Bottom of the lowest band, from local energies, in a body-centred tetragonal lattice with space group I4₁/acd

A particle in the infinite continuum has H = −∇² + V, where

V = −1.5 C₁
C₁ = sin 2x cos y sin z + sin x sin 2y cos z

The coordinates are the phases bᵢ·r of the conventional cell's reciprocal basis, so ∇² = ∂x² + ∂y² + 1.5∂z², with energies in units of ħ²b₁²/2m. Reciprocal vectors G = (h, j, l) have integer entries with h + j + l even, and |G|² = h² + j² + 1.5l². Bound the least energy E₀, which is measured from V's mean.

Bounds and percentage ranges are rounded outwards (lower limits down, upper ones up). Percentages come from the printed numbers.

Term by term V ≥ −(1.5×2) = −3, and subdividing the cell proves V ≥ v = −1.64. To improve on E₀ ≥ −1.64, write H = (∇ + ∇S)†·(∇ + ∇S) + ε, with S real and periodic. Here ε = V + ∇²S − |∇S|² is the local energy of exp(−S). The first term is nonnegative and annihilates exp(−S), so min ε ≤ E₀ ≤ max ε (Barta).

Build S from C₁. Each symmetrized wave C below has −∇²C = tC, so its coefficient in ∇Cᵢ·∇Cⱼ is that in CᵢCⱼ times (tᵢ + tⱼ − t)/2.

wave | t | size at most
C₁ | 6.5 | 2
C₂ = cos 2x − cos 2y | 4 | 2
C₃ = cos x sin y sin 2z | 8 | 1
C₄ = cos 2x cos 2z + cos 2y cos 2z | 10 | 2
C₅ = cos 4x + cos 4y | 16 | 2
C₆ = cos 3x sin y sin 2z − cos x sin 3y sin 2z | 16 | 2
C₇ = cos 4x cos 2y − cos 2x cos 4y | 20 | 2
C₈ = cos 4x cos 2z − cos 4y cos 2z | 22 | 2
C₉ = cos 3x sin 3y sin 2z | 24 | 1
C₁₀ = cos 4x cos 2y cos 2z + cos 2x cos 4y cos 2z | 26 | 2

C₁² = 1/4 − (1/8) C₂ + (1/4) C₃ − (1/8) C₄ − (1/8) C₅ − (1/4) C₆ − (1/8) C₇ + (1/8) C₈ − (1/4) C₉ + (1/8) C₁₀, so |∇C₁|² = 13/8 − (9/16) C₂ + (5/8) C₃ − (3/16) C₄ + (3/16) C₅ + (3/8) C₆ + (7/16) C₇ − (9/16) C₈ + (11/8) C₉ − (13/16) C₁₀

For S = s₁C₁, ε has mean −1.625 s₁², and its terms include C₁ times −1.5 − 6.5 s₁.

The coefficient −3/13 would make ∇²S cancel V. Tuned for a term-by-term estimate, S = −0.23 C₁ gives
ε = −0.0859625 − 0.005 C₁ + 0.02975625 C₂ − 0.0330625 C₃ + 0.00991875 C₄ − 0.00991875 C₅ − 0.0198375 C₆ − 0.02314375 C₇ + 0.02975625 C₈ − 0.0727375 C₉ + 0.04298125 C₁₀.
The waves add up to at most 0.44643 in size, so E₀ ≥ −0.5324.

Tuned for the true minimum, S = −0.22 C₁ gives
ε = −0.07865 − 0.07 C₁ + 0.027225 C₂ − 0.03025 C₃ + 0.009075 C₄ − 0.009075 C₅ − 0.01815 C₆ − 0.021175 C₇ + 0.027225 C₈ − 0.06655 C₉ + 0.039325 C₁₀.
At (0, 0, π/2), ε ≈ −0.1936, and subdivision proves −0.2085 ≤ ε ≤ 0.077 everywhere.

Since min ε is concave in S, it can be maximized numerically, and then proved by subdivision. The listed waves join S in order of their terms' sizes in the last ε above. The shortfall is measured from the upper end of −0.08644 ≤ E₀ ≤ −0.08643, which Ritz's method and a Schur complement give in 610 fully symmetric functions (the ground state is positive, so it has that symmetry).

waves in S | rounded coefficient of C₁ | E₀ ≥ | relative shortfall | time
C₁ | −0.22 | −0.2081 | 141% | 0.3 s
+ C₉, C₁₀ | −0.22 | −0.2009 | 132% | 1.3 s
+ C₂, C₇, C₈ | −0.22 | −0.1292 | 49% | 0.6 s
+ C₃, C₄, C₅, C₆ | −0.23 | −0.0975 | 13% | 0.7 s
+ 10 more from the previous row's ε | −0.23 | −0.0880 | 1.8% | 1.1 s

Add one wave to C₁ and optimize again, for six of the nine others. C₂ with a rounded coefficient of 0.0012 gives E₀ ≥ −0.2000 (removing 6.7% of the shortfall), C₈ with 0.00065 gives −0.2010 (5.8%) and C₁₀ with 0.00096 gives −0.2009 (5.9%). C₆, C₇ and C₉ each remove little or nothing.

Second-order perturbation theory gives −1.5²×(1/4)/6.5 ≈ −0.08654, which is provably too low, by 0.11% to 0.13% of |E₀|.